How a Zeeman field on C1 polarizes the rest of pentalene

Pentalene, C₈H₆, has the SMILES C1=CC2=CC=CC2=C1, whose order numbers its heavy atoms. It is held planar, with these (y, z) in Å and their images under (y, z) → (−y, −z): C1 (−0.07, 2.17), C2 (−1.18, 1.40), C3 (−0.73, 0), C4 (−1.14, −1.30). Hydrogens lie on the outer bisectors, with C–H = 1.09 Å. Ĥ is the Coulomb Hamiltonian of 8 π electrons (46 more are frozen) in 8 orbitals: π₁² π₂² π₃² π₄² of Hartree–Fock (RHF) in cc-pVDZ, and the 4 virtual π combinations closest to the STO-3G space. Its rounded integrals define a finite-basis problem, not the continuum one. Energies are in Eh, with totals counted from E(RHF) = −306.369 Eh. The Fock levels are π₁ −0.526 (21% each on C3 and C7), π₂ −0.411 (25% each on C1 and C5), π₃ −0.328 (24% each on C4 and C8), π₄ −0.273 (19% each on C1 and C5), π₅ 0.106 (21% each on C4 and C8), π₆ 0.315 (25% each on C1 and C5), π₇ 0.404 and π₈ 0.419 (32% each on C3 and C7). Percentages are uncertified weights of orbitals on atoms and, below, of vectors in excitations i → a of the RHF determinant (only the largest are listed).

ψ is the lowest of 900 ¹Ag states (in C₂h), with energy E₀. Let O_b be the π spin S_z on atom b, in Löwdin-orthogonalized projections of the valence STO-3G functions. Adding −εO_a to Ĥ, where a is C1, changes ⟨O_b⟩ by εR_b to first order. Bound R_b, first when b is C7. Bounds are rounded outwards. Widths are taken from the printed bounds; other table entries, intermediate steps and diagnostics use unrounded values.

As an exception, the self-response's ratio to the uncoupled one comes from the printed numbers. Its range is rounded outwards.

R_b = 2⟨f|K⁻¹|g⟩, where K = Ĥ − E₀, and f and g are O_aψ and O_bψ, both triplets. An untimed diagonalization, then verified, supplies ψ and the gap in K ⪰ Δ for each symmetry in which f has a part:
symmetry | states | lowest state | Δ | f consists of | ‖f‖ | ‖g‖ | ⟨f, g⟩
³Ag | 1168 | 79% π₄ → π₅ | 0.109 | 42% π₂ → π₆ and 17% π₄ → π₇ | 0.2904 | 0.2681 | 0.0071
³Bu | 1184 | 77% π₃ → π₅ | 0.138 | 32% π₄ → π₆ and 24% π₂ → π₇ | 0.2865 | 0.2981 | −0.0005

For any x and y, with residuals r = f − Kx and s = g − Ky, J = ⟨f, y⟩ + ⟨x, s⟩ is off by ⟨r|K⁻¹|s⟩. As ‖2K⁻¹ − 1/Δ‖ ≤ 1/Δ, R_b lies in 2J + (⟨r, s⟩ ± ‖r‖‖s‖)/Δ, summed over symmetries (Barnsley–Robinson). With x = y = 0 this is (0.007061 ± 0.2904×0.2681)/0.109 + (−0.0005221 ± 0.2865×0.2981)/0.138 ≈ [−1.28, 1.40]. Taking x = f/ω, with f's mean excitation energy ω = 0.249 and 0.256, and y likewise, gives 0.1025 + (0.01220 ± 0.1576×0.1418)/0.109 + (−0.0001699 ± 0.1383×0.1752)/0.138 ≈ [−0.17, 0.60]. Later rows make J stationary in larger spaces: the span of O_cψ over all atoms c, or excitations of the determinant. Widths are relative to the uncertified R_b = 0.274.
x and y | dimension | ms | 2J | centre shift | ± | R_b | relative width | R_a
x = y = 0 | 0 | 23 | 0 | 0.061 | 1.333 | [−1.28, 1.40] | 978% | [0.00, 2.74]
x ∝ f, y ∝ g | 2 | 32 | 0.102 | 0.111 | 0.381 | [−0.17, 0.60] | 281% | [1.31, 2.06]
span of all O_cψ | 7 | 31 | 0.049 | 0.232 | 0.276 | [0.00, 0.56] | 204% | [1.38, 1.97]
singles | 16 | 52 | 0.126 | 0.346 | 1.648 | [−1.18, 2.13] | 1210% | [0.99, 4.53]
up to doubles | 172 | 52 | 0.127 | 0.374 | 1.64 | [−1.14, 2.15] | 1200% | [1.05, 4.58]
up to triples | 748 | 63 | 0.26 | 0.097 | 0.33 | [0.02, 0.69] | 245% | [1.59, 2.31]
up to quadruples | 1604 | 120 | 0.264 | 0.081 | 0.248 | [0.09, 0.60] | 186% | [1.61, 2.15]
up to quintuples | 2180 | 190 | 0.2742 | 0.0026 | 0.0089 | [0.267, 0.286] | 6.9% | [1.648, 1.668]

The 7 vectors made from the correlated ψ give an interval 5.9 times narrower than the 172 excitations of the determinant.

For all atoms, beside the uncertified sum over uncoupled RHF orbitals:
b | bonds from C1 | ⟨f, g⟩ | uncoupled | x ∝ f, y ∝ g | span of all O_cψ | up to quintuples | first of all the trial spaces to fix the sign
C1 | 0 | 0.1664 | 0.379 | [1.31, 2.06] | [1.38, 1.97] | [1.648, 1.668] | x ∝ f, y ∝ g
C2 | 1 | −0.1475 | −0.322 | [−1.92, −1.13] | [−1.89, −1.27] | [−1.572, −1.553] | x ∝ f, y ∝ g
C8 | 1 | −0.0144 | −0.016 | [−0.67, 0.14] | [−0.54, 0.07] | [−0.241, −0.221] | up to quadruples
C3 | 2 | 0.0076 | 0.008 | [−0.16, 0.62] | [−0.02, 0.54] | [0.271, 0.290] | up to triples
C7 | 2 | 0.0065 | 0.006 | [−0.17, 0.60] | [0.00, 0.56] | [0.267, 0.286] | up to triples
C4 | 3 | −0.0179 | −0.049 | [−0.74, 0.06] | [−0.71, −0.10] | [−0.426, −0.405] | span of all O_cψ
C6 | 3 | −0.0030 | −0.008 | [−0.51, 0.27] | [−0.48, 0.14] | [−0.192, −0.172] | up to quintuples
C5 | 4 | 0.0023 | 0.001 | [−0.24, 0.50] | [−0.13, 0.46] | [0.167, 0.186] | up to quintuples

The signs provably alternate with the number of bonds. By the best bounds on R_a, the self-response is 4.34 to 4.41 times the uncoupled one.